Order of two Bloch levels at Γ in an orthorhombic lattice with space group Pnn2

A particle in the infinite continuum has H = −∇² + V, with

V = 0.3 C₁ + 0.5 C₂ − 0.4 C₃ + 0.5 C₄
C₁ = cos x cos z
C₂ = cos x sin z
C₃ = cos y cos z
C₄ = sin x sin y sin z

The coordinates are the phases bᵢ·r of the cell's reciprocal basis, so ∇² = ∂x² + 1.5∂y² + 2∂z², with energies in units of ħ²b₁²/2m. Reciprocal vectors G = (h, j, l) have integer entries, and |G|² = h² + 1.5j² + 2l².

At Bloch vector k = (0, 0, 0), sector A is even under (x, y, z) → (−x + π, y + π, z + π), and odd under (x + π, −y + π, z + π). Sector B is odd under (−x + π, y + π, z + π) and (x + π, −y + π, z + π). Bound their lowest levels, E_A and E_B, and Δ = E_B − E_A.

Bounds are rounded outwards (lower ones down, upper ones up). Percentages and bounds on Δ come from the printed numbers.

Term by term V ≥ −(0.3×1 + 0.5×1 + 0.4×1 + 0.5×1) = −1.7, and subdividing the cell proves V ≥ v = −0.861.

Sector A has symmetrized waves of kinetic energy 1, 2.5, 3.5, …, of which 13 are needed.

function | kinetic energy t | mean square
f₁ = sin x | 1 | 1/2
f₂ = cos x sin y | 2.5 | 1/4
f₃ = sin y sin z | 3.5 | 1/4
f₄ = sin x cos y cos z | 4.5 | 1/8
f₅ = sin 2x sin z | 6 | 1/4
f₆ = sin 2x cos z | 6 | 1/4
f₇ = sin x cos 2y | 7 | 1/4
f₈ = cos 2x sin y sin z | 7.5 | 1/8
f₉ = sin x cos 2z | 9 | 1/4
f₁₀ = cos x sin y sin 2z | 10.5 | 1/8
f₁₁ = cos x sin y cos 2z | 10.5 | 1/8
f₁₂ = sin 2y sin 2z | 14 | 1/4
f₁₃ = sin x cos 2y cos 2z | 15 | 1/8

C₁f₁ = (1/2) f₆
C₂f₁ = (1/2) f₅
C₃f₁ = f₄
C₄f₁ = (1/2) f₃ − (1/2) f₈
Vf₁ = 0.25 f₃ − 0.4 f₄ + 0.25 f₅ + 0.15 f₆ − 0.25 f₈
C₁f₃ = (1/2) f₁₀
C₂f₃ = (1/2) f₂ − (1/2) f₁₁
C₃f₃ = (1/4) f₁₂
C₄f₃ = (1/4) f₁ − (1/4) f₇ − (1/4) f₉ + (1/4) f₁₃
Vf₃ = 0.125 f₁ + 0.25 f₂ − 0.125 f₇ − 0.125 f₉ + 0.15 f₁₀ − 0.25 f₁₁ − 0.1 f₁₂ + 0.125 f₁₃

So f₁ has energy θ = 1, and squared couplings (after normalization) w₃ = 0.25²/2 = 0.03125, w₄ = 0.4²/4 = 0.04, w₅ = 0.25²/2 = 0.03125, w₆ = 0.15²/2 = 0.01125 and w₈ = 0.25²/4 = 0.015625. Orthogonal to f₁ and f₃, H ≥ t + v ≥ 2.5 − 0.861 = 1.639. So E = 0.9593 is a lower bound if the Schur complement of H − E on f₁ and f₃ is nonnegative. Each other function lowers that by at most the product of its couplings over t + v − E, which leaves 1/2 × [[a, b], [b, c]], with
a = 0.0407 − 0.04/2.6797 − 0.0425/4.1797 − 0.015625/5.6797 ≥ 0.01285
c = 1.27035 − 0.03125/0.6797 − 0.0078125/5.1797 − 0.0078125/7.1797 − 0.02125/8.6797 − 0.005/12.1797 − (1/256)/13.1797 ≥ 1.21862
b = 0.125
As a > 0 and ac ≥ b², E_A ≥ 0.9593. From above, f₁ + u f₃ has energy (1 + 0.25 u + 1.75 u²)/(1 + 0.5 u²), and u = −0.1 gives E_A ≤ 0.9876.

Sector B starts at t = 1, 1.5, 2, …, of which twelve are needed.

function | t | mean square
g₁ = cos x | 1 | 1/2
g₂ = cos z | 2 | 1/2
g₃ = sin z | 2 | 1/2
g₄ = sin x sin y | 2.5 | 1/4
g₅ = cos x cos y cos z | 4.5 | 1/8
g₆ = cos 2x cos z | 6 | 1/4
g₇ = cos 2x sin z | 6 | 1/4
g₈ = sin 2x sin y sin z | 7.5 | 1/8
g₉ = cos x cos 2z | 9 | 1/4
g₁₀ = cos x sin 2z | 9 | 1/4
g₁₁ = cos y sin 2z | 9.5 | 1/4
g₁₂ = sin x sin y cos 2z | 10.5 | 1/8

C₁g₁ = (1/2) g₂ + (1/2) g₆
C₂g₁ = (1/2) g₃ + (1/2) g₇
C₃g₁ = g₅
C₄g₁ = (1/2) g₈
Vg₁ = 0.15 g₂ + 0.25 g₃ − 0.4 g₅ + 0.15 g₆ + 0.25 g₇ + 0.25 g₈
C₁g₃ = (1/2) g₁₀
C₂g₃ = (1/2) g₁ − (1/2) g₉
C₃g₃ = (1/2) g₁₁
C₄g₃ = (1/2) g₄ − (1/2) g₁₂
Vg₃ = 0.25 g₁ + 0.25 g₄ − 0.25 g₉ + 0.15 g₁₀ − 0.2 g₁₁ − 0.25 g₁₂

Here θ = 1, and w₂ = 0.15² = 0.0225, w₃ = 0.25² = 0.0625, w₅ = 0.4²/4 = 0.04, w₆ = 0.15²/2 = 0.01125, w₇ = 0.25²/2 = 0.03125 and w₈ = 0.25²/4 = 0.015625. Keeping g₁ and g₃, with E = 0.638 below 1.5 − 0.861:
a = 0.362 − 0.0225/0.501 − 0.04/3.001 − 0.0425/4.501 − 0.015625/6.001 ≥ 0.2917
c = 1.362 − 0.03125/1.001 − 0.0425/7.501 − 0.02/8.001 − 0.015625/9.001 ≥ 1.3208
b = 0.25
As a > 0 and ac ≥ b², E_B ≥ 0.638. From above, g₁ + u g₃ has energy (1 + 0.5 u + 2 u²)/(1 + u²), and u = −0.24 gives E_B ≤ 0.941.

So far −0.3496 ≤ Δ ≤ −0.0183, which already puts B lower. Now let P project on a sector's n functions of least kinetic energy, listed above or not. Ritz's upper bound ignores the rest. Schur's lower bound keeps the couplings to them, but lowers V to −0.861 among them. Aronszajn's lowers W = V + 0.861 ≥ 0 to WP(PWP)⁻¹PW, and also bounds the second level, which Temple's inequality needs.

sector | n | Ritz (upper) | Schur | Aronszajn | Temple | (upper − best lower)/splitting | time
A | 1 | 1.000 | 0.953 | 0.955 | 0.797 | 66% | 4 ms
A | 4 | 0.988 | 0.959 | 0.960 | 0.918 | 41% | 4 ms
A | 10 | 0.9676 | 0.9648 | 0.9648 | 0.9565 | 4.1% | 4 ms
A | 22 | 0.965227 | 0.965178 | 0.965178 | 0.964797 | 0.072% | 4 ms
A | 50 | 0.96518141 | 0.96518129 | 0.96518129 | 0.96517986 | 0.00018% | 7 ms
B | 1 | 1.00 | 0.63 | 0.63 | no bound | 542% | 3 ms
B | 4 | 0.920 | 0.890 | 0.891 | 0.708 | 42% | 4 ms
B | 10 | 0.9001 | 0.8964 | 0.8965 | 0.8555 | 5.3% | 3 ms
B | 22 | 0.89703 | 0.89686 | 0.89687 | 0.89415 | 0.23% | 3 ms
B | 51 | 0.8968840 | 0.8968811 | 0.8968811 | 0.8967877 | 0.0042% | 6 ms
B | 120 | 0.89688124 | 0.89688123 | 0.89688123 | 0.89688120 | 1.5×10⁻⁵% | 23 ms

Hence −0.06830018 ≤ Δ ≤ −0.06830005, and B is lower. Among all the levels at this k (uncertified), E_A is band 3 and E_B is band 2.

First-order perturbation theory gives Δ = 0, missing the splitting. Second order gives 1 − 0.03125/2.5 − 0.04/3.5 − 0.0425/5 − 0.015625/6.5 ≈ 0.9651676 for A, which is provably too low, by about 0.020% of |Δ|. For B it gives 1 − 0.085/1 − 0.04/3.5 − 0.0425/5 − 0.015625/6.5 ≈ 0.8926676, which is provably too low, by about 6.2% of |Δ|.

Against E_A ≈ 0.965181, at n = 10 the Ritz value, 0.967550, is 0.002369 too high and the Schur bound, 0.964823, is 0.000358 too low. The omitted part of the state has mean kinetic energy 7.6 and mean potential −0.01 (uncertified), where the bound assumes −0.861. Giving every omitted function the least of their kinetic energies, 7, makes the Schur bound 0.964473, which multiplies its error by 2.0. Using the floor −1.7 instead makes the Schur bound 0.964357, which multiplies its error by 2.3.